A moment hierarchy for spins 5/2 on a square prism with all its sides capped

All 12 sites have spin s = 5/2. H = Σ J Sᵢ·Sⱼ over 28 bonds:
J = 1 on 1–2, 1–4, 1–5, 1–9, 1–12, 2–3, 2–6, 2–9, 2–10, 3–4, 3–7, 3–10, 3–11, 4–8, 4–11, 4–12, 5–6, 5–8, 5–9, 5–12, 6–7, 6–9, 6–10, 7–8, 7–10, 7–11, 8–11, 8–12
It has 2.2×10⁹ states and 16 site symmetries. Enclose its ground-state energy E₀.

Bounds are rounded outwards (lower ones down, upper ones up). Gaps and percentages come from the printed bounds.

Luttinger–Tisza. As a matrix, J + diag(μ) ⪰ 0 for μ = 3.01 on {1…8} and 1.34 on {9,10,11,12}. Then H + ½Σ μSᵢ² is a sum of squares, and E₀ ≥ −½Σ μ s(s+1) = −½(8×3.01×8.75 + 4×1.34×8.75) ≥ −128.80. With s² instead, unentangled states have ⟨H⟩ ≥ −92.00.

Or split H into solvable pieces and their symmetry images, and add up the minima. S(A) sums the spins on the sites A:
  (1/6) S₁·S(2,4,5) ≥ −(1/6)×(5/2)×(15/2 + 1) = −85/24 [8 images]
  (1/3) S(1,2,9)² ≥ (1/3)×(1/2)×(3/2) = 1/4 [8 images]
  (1/6) S(1,5,9)² ≥ (1/6)×(1/2)×(3/2) = 1/8 [8 images]
Pairs in several pieces get their full J: 2/3 + 2×1/6 = 1 on 1–2; 2×1/3 + 2×1/6 = 1 on 1–5; 2/3 + 1/3 = 1 on 1–9 (and pairs equivalent by symmetry). Subtract the squares' s(s+1) terms, 12×(35/4) = 105. So E₀ ≥ −8×85/24 + 8×1/4 + 8×1/8 − 105 = −391/3.

From above, couple spins of sizes a and b to c (a ⊗ b → c), step by step. In a coupled state Sᵢ acts as gᵢS(A) (projection theorem), with g = 1 at first. Joining A to B adds the energy K times the product S(A)·S(B), where K = Σ J gᵢgⱼ over the bonds between them:
  Align S(1,3,6,8) to 10: g = 1/4.
  Align S(2,4,5,7) to 10: g = 1/4.
  Align S(9,10,11,12) to 10: g = 1/4.
  S(1,3,6,8) with S(2,4,5,7), 10 ⊗ 10 → 7: product (56 − 110 − 110)/2 = −82, K = 12×1×(1/4)×(1/4) = 0.75, energy −61.5; g scales by 1/2 and 1/2.
  S(1…8) with S(9,10,11,12), 7 ⊗ 10 → 3: product (12 − 56 − 110)/2 = −77, K = 16×1×(1/8)×(1/4) = 0.5, energy −38.5.
So E₀ ≤ −61.5 − 38.5 = −100, with S = 3.

Matrix-product states of spin 3 keeping 10, 30, 100 and 300 multiplets (25 s) certify E₀ ≤ −98.35, −102.13, −103.22 and −103.33. From below, minimize ⟨H⟩ over moments that obey ⟨O†O⟩ ≥ 0 for O in a growing span of operators, and two commutator conditions that any ground state meets. Quadratics are Sᵢ·Sⱼ, Sᵢ×Sⱼ and the symmetric traceless tensors SᵢᵃSⱼᵇ (also with i = j). Gaps are relative to the best trial energy, −103.33:
  the identity and the 12 spins, which is Luttinger–Tisza with the best μ (9 moments, <0.1 s): E₀ ≥ −128.34, gap 24%
  + quadratics on the 28 bonds (110 moments, <0.1 s): E₀ ≥ −106.58, gap 3.1%
  + quadratics on 60 pairs within distance 2 (189 moments, 0.2 s): E₀ ≥ −104.74, gap 1.4%
  + quadratics on all 66 pairs (189 moments, 0.2 s): E₀ ≥ −104.48, gap 1.1%
  + ⟨[H, Sᵢ·Sⱼ×Sₖ]⟩ = 0 (189 moments, 0.1 s): E₀ ≥ −104.42, gap 1.1%
  + ⟨[O†, [H, O]]⟩ ≥ 0 (189 moments, 0.6 s): E₀ ≥ −104.31, gap 0.95%
  + Sᵢ(Sⱼ·Sₖ) and Sᵢ·Sⱼ×Sₖ on connected sites (1768 moments, 5 s): E₀ ≥ −103.54, gap 0.20%
So −8.629 ≤ E₀/12 ≤ −8.610. Entanglement gains at least −92 + 103.33 = 11.33, and the enclosure's width, 0.21, is 1.9% of that.

The quadratics gain 23.86 in reaching −104.48. That bound falls to −107.23 (12% of the gain lost) without Sᵢ·Sⱼ, falls to −122.89 (77% of the gain lost) without Sᵢ×Sⱼ and falls to −104.58 (under 1% of the gain lost) without the tensors.

Uncertified mean ⟨Sᵢ·Sⱼ⟩ in the last relaxation (trial state in brackets), for 64 of the 66 pairs:
  distance 1: −5.18 (−5.21) on 8 pairs like 1–2, −5.05 (−5.12) on 4 pairs like 1–5, −2.62 (−2.57) on 16 pairs like 1–9
  distance 2: 5.77 (5.81) on 4 pairs like 1–3, 5.95 (5.97) on 8 pairs like 1–6, −1.78 (−1.83) on 16 pairs like 1–10, 5.66 (5.74) on 4 pairs like 9–10
  distance 3: −4.62 (−4.63) on 4 pairs like 1–7
The pieces' gap of 26% arises as the trial state's unrounded correlations give (1/6) S₁·S(2,4,5) ≈ −2.59 against −85/24, (1/3) S(1,2,9)² ≈ 1.8 against 0.25 and (1/6) S(1,5,9)² ≈ 0.95 against 0.125.

With ⟨H⟩ at most the trial energy, quadratics and commutators certify that in any ground state ⟨Sᵢ·Sⱼ⟩, averaged over the 16 pairs like 1–9, is in [−3.23, −2.1], out of [−8.75, 6.25]. Likewise 2.8 ≤ S(S+1) ≤ 24.8, so the total spin is between 2 and 4.